Two-dimensional H⁻, odd under reflection: a lower bound from the local energy, built term by term

Electrons 1 and 2 move in the xy plane around a fixed nucleus of charge 1. Their distances from it are a and b, and from each other u, and ∇ acts on the coordinates of both. E is the lowest level with orbital angular momentum 0 whose spatial wave function is odd under y → −y. In atomic units
  H = −∇²/2 + V, with V = −1/a − 1/b + 1/u.
A large variational calculation gives E ≈ −0.227177 (computed), and the continuum for this symmetry starts at −2/9 (the symmetry rules out s orbitals). The task is to prove a lower bound without a basis set.

Use Hylleraas's coordinates s = a + b, t = a − b and u. Let p = ab, and let c = (a² + b² − u²)/(2ab) be the cosine of the angle at the nucleus. So V = 1/u − s/p, and the configurations are |t| ≤ u ≤ s. The Cartesian coordinates x₁, y₁, x₂, y₂ are measured from the nucleus. The lowest state is unique and has no nodes beyond those that its symmetry forces, so it is χ times a function of s, t and u that is even in t, where χ = x₁y₂ − y₁x₂. As ∇²χ = 0, ∇²(χf) = χΔf, where Δf = ∇²f + 2∇χ·∇f/χ. Then
  |∇s|² = 2, |∇t|² = 2, |∇u|² = 2, ∇s·∇t = 0, ∇s·∇u = s(1 − c)/u, ∇t·∇u = t(1 + c)/u, Δs = 3s/p, Δt = −3t/p, Δu = 6/u.

The local energy of φ = χ exp(−S) is
  W = Hφ/φ = V + ΔS/2 − |∇S|²/2.
For any state ψ of this form, integration by parts gives ⟨ψ|H − W|ψ⟩ = ∫|∇ψ − ψ∇φ/φ|²/2 ≥ 0, so E ≥ inf W (Barta's inequality). Here S must be finite inside the region. It may have cusps, but no kink across a surface, which would add a delta function to W. W is concave in the coefficients of S, so optimizing them is a convex problem with one constraint for each configuration, and only a few constraints are active. Adding a multiple of f to S changes W at the rate Δf/2 − ∇S·∇f. It can raise the best bound by at most its coefficient times the sum of these rates, weighted by the active constraints' Lagrange multipliers. Limits are for ε → 0⁺. Where W diverges, the constraint is that its leading coefficient is not negative, and the rates are those of that coefficient. The rates use the printed coefficients. Multipliers and optimized values are only computed. The multipliers add up to 1, apart from those where W diverges, and negligible ones are left out. “Proved” means that W ≥ the bound, with its denominators cleared, was verified rigorously for all configurations by Bernstein subdivision. Proved bounds are rounded down, and the gaps and their percentages come from the bounds and E as printed.

Start with S = αs + βu, for which
  W = (3β + 1)/u − α² − β² − αβs(1 − c)/u + (3α − 2)s/(2p).
With β = 0 and α = 0.67, E ≥ −0.45 is proved, which leaves a gap of 0.22 to the computed E.
At the optimum, the active constraints are:
  (1) s = 2/ε, t = 1/ε, u = 1/ε (both far away, in line on the same side of the nucleus): W → −α² − β², multiplier 1
  (2) s = 5 + ε, t = 5, u = 5 (electron 2 at the nucleus, in line on the same side of the nucleus): εW → 3α − 2, multiplier 0.44

Each new term comes from a scan of simple ones, with constants sized from the variational wave function. Every candidate in turn is added, with all the coefficients roughly optimized, and one is picked by how much of the gap it closes, with a penalty for a long Δf. The other candidates shown are sampled afterwards, favouring those that gain, but leaving out any that beat it or nearly tie. Pairs of the candidates shown are tried too, though some may be skipped. A pair is kept only if it looks clearly better than those tried that include the term picked and have no tiny coefficient. The search also tries dropping a term that it added earlier, or changing any constant in it. These tries are reported only when they are adopted.

Round 1. About 90 candidates are tried for a term γf, including these:
  f = ln(2 + a) + ln(2 + b), Δf = 3/(a(2 + a)) − 1/(2 + a)² + 3/(b(2 + b)) − 1/(2 + b)².
  f = t²/(5 + s + u), Δf = 4/(5 + s + u) − 6t²/(p(5 + s + u)) − 2t²(5 + 2c)/(u(5 + s + u)²) − 3st²/(p(5 + s + u)²) + 4st²(1 − c)/(u(5 + s + u)³) + 8t²/(5 + s + u)³.
  f = t²/(30 + s)³, Δf = 4/(30 + s)³ − 6t²/(p(30 + s)³) − 9st²/(p(30 + s)⁴) + 24t²/(30 + s)⁵.
  f = t²/s, Δf = 4/s + 4t²/s³ − 9t²/(sp).
  f = ln(20 + a) + ln(20 + b), Δf = 3/(a(20 + a)) − 1/(20 + a)² + 3/(b(20 + b)) − 1/(20 + b)².
  f = t²/(3 + s)³, Δf = 4/(3 + s)³ − 6t²/(p(3 + s)³) − 9st²/(p(3 + s)⁴) + 24t²/(3 + s)⁵.
With all the coefficients optimized again:
  f | rates at (1), (2) | weighted sum | best γ | bound
  ln(2 + a) + ln(2 + b) | 0, 1.5 | 0.66 | 1.5 | −0.313
  t²/(5 + s + u) | 0.15, −2.3 | −0.86 | no gain (meaning under about 1% of what is left to gain)
  t²/(30 + s)³ | 0, −0.00085 | −0.00037 | no gain
  t²/s | 0.34, −9 | −3.6 | −0.049 | −0.336
  ln(20 + a) + ln(20 + b) | 0, 0.15 | 0.066 | 18 | −0.284
  t²/(3 + s)³ | 0, −0.11 | −0.048 | no gain
Keep ln(20 + a) + ln(20 + b), so that S = αs + βu + γ(ln(20 + a) + ln(20 + b)).
With γ = 18, β = −0.03 and α = −0.17, E ≥ −0.286 is proved, which leaves a gap of 0.059.
At the optimum, the active constraints are:
  (1) s = 7.8, t = 2.1, u = 7.8 (in line on opposite sides of the nucleus): multiplier 0.48
  (2) s = 14.33, t = 11.6, u = 11.6 (in line on the same side of the nucleus): multiplier 0.44
  (3) s = 1/ε + 3, t = 1/ε, u = 1/ε (electron 1 far away, in line on the same side of the nucleus): W → −α² − 2αγ/43 − β² + 2βγ/43 − 2γ²/1849 + α + 84γ/1849 − 2/3, multiplier 0.08
Constraint (1) lies on s = u, where
  W = (3β + 1)/u + 3γ/((20 + 0.5t + 0.5u)(t + u)) − γ/(2(20 + 0.5t + 0.5u)²) + 6γ/((40 − t + u)(u − t)) − 2γ/(40 − t + u)² + 2(3α − 2)u/(u² − t²) − (α + β + 0.5γ/(20 + 0.5t + 0.5u) + γ/(40 − t + u))² − (0.5γ/(20 + 0.5t + 0.5u) − γ/(40 − t + u))².

Round 2. About 90 candidates are tried for a term δf, including these:
  f = t²/s.
  f = t²/u, Δf = −2t²(3 + 2c)/u³ + 4/u − 6t²/(up).
  f = ln(200 + t²), Δf = 4/(200 + t²) − 6t²/(p(200 + t²)) − 8t²/(200 + t²)².
  f = t²/(5 + s + u).
With all the coefficients optimized again:
  f | rates at (1), (2), (3) | weighted sum | best δ | bound
  t²/s | 0.21, −0.89, −0.71 | −0.35 | −0.054 | −0.275
  t²/u | 0.24, −1.9, −1.1 | −0.81 | −0.069 | −0.254
  ln(200 + t²) | 0.0061, −0.042, 0 | −0.016 | −0.76 | −0.277
  t²/(5 + s + u) | 0.080, −0.55, −0.45 | −0.24 | −0.097 | −0.269
Keep t²/u, so that S = αs + βu + γ(ln(20 + a) + ln(20 + b)) + δt²/u.
With δ = −0.07, γ = 9, β = −0.09 and α = 0.15, E ≥ −0.255 is proved, which leaves a gap of 0.028.
At the optimum, the active constraints are:
  (1) s = 15.24, t = 10.7, u = 12.53 (74° apart as seen from the nucleus): multiplier 0.74
  (2) s = 4.3, t = 0, u = 4.3 (in line on opposite sides of the nucleus): multiplier 0.26
Constraint (2) lies on s = u, t = 0, where
  W = (6α + 3β + 2δ − 3)/u + 6γ/(u(20 + 0.5u)) − γ/(20 + 0.5u)² − (α + β + γ/(20 + 0.5u))².

Round 3. About 90 candidates are tried for a term ηf, including these:
  f = ln(2 + a) + ln(2 + b).
  f = t²/(10 + s)³, Δf = 4/(10 + s)³ − 6t²/(p(10 + s)³) − 9st²/(p(10 + s)⁴) + 24t²/(10 + s)⁵.
  f = t²u/(3 + s)³, Δf = 2t²(5 + 2c)/(u(3 + s)³) + 4u/(3 + s)³ − 6t²u/(p(3 + s)³) + 6st²(c − 1)/(u(3 + s)⁴) − 9st²u/(p(3 + s)⁴) + 24t²u/(3 + s)⁵.
  f = ln(5 + a) + ln(5 + b), Δf = 3/(a(5 + a)) − 1/(5 + a)² + 3/(b(5 + b)) − 1/(5 + b)².
  f = st²/(500 + s² + t²), Δf = 4s/(500 + s² + t²) − 3st²/(p(500 + s² + t²)) − 32st²/(500 + s² + t²)² − 6s³t²/(p(500 + s² + t²)²) + 6st⁴/(p(500 + s² + t²)²) + 16s³t²/(500 + s² + t²)³ + 16st⁴/(500 + s² + t²)³.
  f = t²/s.
With all the coefficients optimized again:
  f | rates at (1), (2) | weighted sum | best η | bound
  ln(2 + a) + ln(2 + b) | −0.044, 0.053 | −0.019 | −0.19 | −0.2512
  t²/(10 + s)³ | 0.00022, 0.00068 | 0.00034 | 19 | −0.2491
  t²u/(3 + s)³ | 0.016, 0.022 | 0.018 | 0.32 | −0.2497
  ln(5 + a) + ln(5 + b) | −0.022, 0.045 | −0.0046 | −0.92 | −0.2510
  st²/(500 + s² + t²) | −0.049, 0.017 | −0.032 | −0.064 | −0.2523
  t²/s | 0.092, 0.47 | 0.19 | 0.053 | −0.2471
Keep t²/s, so that S = αs + βu + γ(ln(20 + a) + ln(20 + b)) + δt²/u + ηt²/s.
With η = 0.05, δ = −0.12, γ = 8, β = −0.12 and α = 0.2, E ≥ −0.2478 is proved, which leaves a gap of 0.021.
At the optimum, the active constraints are:
  (1) s = 12.7, t = 7.7, u = 10.1 (81° apart as seen from the nucleus): multiplier 0.78
  (2) s = 4.4, t = 0, u = 3.4 (101° apart as seen from the nucleus): multiplier 0.12
  (3) s = 9.7, t = 7.9, u = 9.7 (in line on opposite sides of the nucleus): multiplier 0.1
Constraint (2) lies on t = 0, where
  W = −β²(s² − u²)/s² + 2(3α + η − 2)/s + (3β + 2δ + 1)/u + 6γ/(s(20 + 0.5s)) − γ/(20 + 0.5s)² − (α + βu/s + γ/(20 + 0.5s))².

Round 4. About 90 candidates are tried for a term ζf, including these:
  f = ln(50 + s + u), Δf = 6/(u(50 + s + u)) + 3s/(p(50 + s + u)) − 4/(50 + s + u)² − 2s(1 − c)/(u(50 + s + u)²).
  f = t²/(10 + u), Δf = 4/(10 + u) − 6t²/(p(10 + u)) − 2t²(5 + 2c)/(u(10 + u)²) + 4t²/(10 + u)³.
  f = ln(50 + t²), Δf = 4/(50 + t²) − 6t²/(p(50 + t²)) − 8t²/(50 + t²)².
  f = t⁴/(3 + s)³, Δf = 24t²/(3 + s)³ − 12t⁴/(p(3 + s)³) − 9st⁴/(p(3 + s)⁴) + 24t⁴/(3 + s)⁵.
  f = t⁴/(10 + s)³, Δf = 24t²/(10 + s)³ − 12t⁴/(p(10 + s)³) − 9st⁴/(p(10 + s)⁴) + 24t⁴/(10 + s)⁵.
  f = ln(10 + u), Δf = 6/(u(10 + u)) − 2/(10 + u)².
With all the coefficients optimized again:
  f | rates at (1), (2), (3) | weighted sum | best ζ | bound
  ln(50 + s + u) | −0.0027, 0.011, 0.0038 | −0.00041 | −1.9 | −0.2466
  t²/(10 + u) | 0.020, 0.15, −0.72 | −0.038 | −0.022 | −0.2467
  ln(50 + t²) | −0.012, 0.04, −0.17 | −0.022 | −0.14 | −0.2454
  t⁴/(3 + s)³ | 0.23, 0, −1.0 | 0.079 | no gain
  t⁴/(10 + s)³ | 0.064, 0, −0.26 | 0.024 | no gain
  ln(10 + u) | −0.0011, 0.014, −0.033 | −0.0025 | −0.47 | −0.2465
Keep ln(50 + t²), so that S = αs + βu + γ(ln(20 + a) + ln(20 + b)) + δt²/u + ηt²/s + ζ ln(50 + t²).
With ζ = −0.1, η = 0.05, δ = −0.112, γ = 8, β = −0.115 and α = 0.2, E ≥ −0.2459 is proved, which leaves a gap of 0.019.
At the optimum, the active constraints are:
  (1) s = 13, t = 7.8, u = 10.3 (81° apart as seen from the nucleus): multiplier 0.72
  (2) s = 4.7, t = 0.1, u = 4.1 (121° apart as seen from the nucleus): multiplier 0.21
  (3) s = 32.9, t = 31, u = 32.9 (in line on opposite sides of the nucleus): multiplier 0.04
  (4) s = 1/ε + 1.4, t = 1/ε, u = 1/ε (electron 1 far away, in line on the same side of the nucleus): multiplier 0.03
Constraint (4) lies on s = 1/ε + ℓ, t = 1/ε, u = 1/ε for some ℓ, where
  W → (3α − 6δ − 9η − 2)/ℓ + 3γ/(ℓ(20 + 0.5ℓ)) − γ/(2(20 + 0.5ℓ)²) − (α − η + 0.5γ/(20 + 0.5ℓ))² − (β + δ + 2η − 0.5γ/(20 + 0.5ℓ))².

Round 5. About 80 candidates are tried for a term κf, including these:
  f = t²/(10 + s)³.
  f = ln(30 + u²), Δf = 16/(30 + u²) − 8u²/(30 + u²)².
  f = ln(300 + u²), Δf = 16/(300 + u²) − 8u²/(300 + u²)².
  f = t²u/(3 + s)³.
With all the coefficients optimized again:
  f | rates at (1), (2), (3), (4) | weighted sum | best κ | bound
  t²/(10 + s)³ | 0.00035, 0.00063, −0.0014, 0 | 0.00033 | 14 | −0.2428
  ln(30 + u²) | −0.0046, 0.010, −0.045, 0 | −0.0030 | no gain
  ln(300 + u²) | 0.0036, 0.0053, −0.035, 0 | 0.0023 | 0.21 | −0.2452
  t²u/(3 + s)³ | 0.017, 0.018, −0.10, 0 | 0.012 | 0.28 | −0.2439
Keep t²/(10 + s)³, so that S = αs + βu + γ(ln(20 + a) + ln(20 + b)) + δt²/u + ηt²/s + ζ ln(50 + t²) + κt²/(10 + s)³.
With κ = 14, ζ = −0.3, η = 0.035, δ = −0.1, γ = 6.8, β = −0.105 and α = 0.256, E ≥ −0.2435 is proved, which leaves a gap of 0.016.
At the optimum, the active constraints are:
  (1) s = 6.2, t = 0.5, u = 5.1 (110° apart as seen from the nucleus): multiplier 0.46
  (2) s = 16, t = 9.9, u = 12.1 (67° apart as seen from the nucleus): multiplier 0.3
  (3) s = 22.55, t = 18, u = 19.65 (71° apart as seen from the nucleus): multiplier 0.19
  (4) s = 9, t = 8, u = 9 (in line on opposite sides of the nucleus): multiplier 0.05

Round 6. About 60 candidates are tried for a term νf, including these:
  f = ln(20 + t²), Δf = 4/(20 + t²) − 6t²/(p(20 + t²)) − 8t²/(20 + t²)².
  f = u/(30 + s)², Δf = 6/(u(30 + s)²) − 4s(1 − c)/(u(30 + s)³) − 6su/(p(30 + s)³) + 12u/(30 + s)⁴.
  f = ln(0.5 + s − u), Δf = −6/(u(0.5 + s − u)) + 3s/(p(0.5 + s − u)) − 4/(0.5 + s − u)² + 2s(1 − c)/(u(0.5 + s − u)²).
  f = u²/(10 + s), Δf = 16/(10 + s) − 4s(1 − c)/(10 + s)² − 3su²/(p(10 + s)²) + 4u²/(10 + s)³.
  f = t²u/(10 + s)³, Δf = 2t²(5 + 2c)/(u(10 + s)³) + 4u/(10 + s)³ − 6t²u/(p(10 + s)³) + 6st²(c − 1)/(u(10 + s)⁴) − 9st²u/(p(10 + s)⁴) + 24t²u/(10 + s)⁵.
  f = ln(3 + u), Δf = 6/(u(3 + u)) − 2/(3 + u)².
With all the coefficients optimized again:
  f | rates at (1), (2), (3), (4) | weighted sum | best ν | bound
  ln(20 + t²) | 0.095, −0.0036, −0.020, −0.48 | 0.015 | no gain
  u/(30 + s)² | −0.00014, 0.00015, 0.000085, −0.0011 | −0.000058 | −61 | −0.2410
  ln(0.5 + s − u) | −0.047, −0.17, −0.18, 5.7 | 0.18 | 0.0062 | −0.2424
  u²/(10 + s) | 0.0017, 0.27, 0.23, −1.0 | 0.075 | 0.034 | −0.2403
  t²u/(10 + s)³ | 0.0024, 0.0073, 0.0047, −0.085 | −0.000063 | no gain
  ln(3 + u) | −0.028, 0.0053, 0.0023, −0.057 | −0.014 | −0.41 | −0.2392
Keep ln(3 + u), so that S = αs + βu + γ(ln(20 + a) + ln(20 + b)) + δt²/u + ηt²/s + ζ ln(50 + t²) + κt²/(10 + s)³ + ν ln(3 + u).
With ν = −0.4, κ = 25, ζ = −0.4, η = 0.016, δ = −0.077, γ = 10, β = −0.067 and α = 0.121, E ≥ −0.2396 is proved, which leaves a gap of 0.012.

In all, S = 0.121s − 0.067u + 10(ln(20 + a) + ln(20 + b)) − 0.077t²/u + 0.016t²/s − 0.4 ln(50 + t²) + 25t²/(10 + s)³ − 0.4 ln(3 + u)
gives E ≥ −0.2396. The gap is 5.6% of the first one, and 250% of the binding energy. Optimized, all the terms give −0.2392, and leaving out one that was added earlier would give:
  without ln(20 + a) + ln(20 + b): −0.295
  without t²/u: −0.261
  without t²/s: −0.2399
  without ln(50 + t²): −0.2461
  without t²/(10 + s)³: −0.2442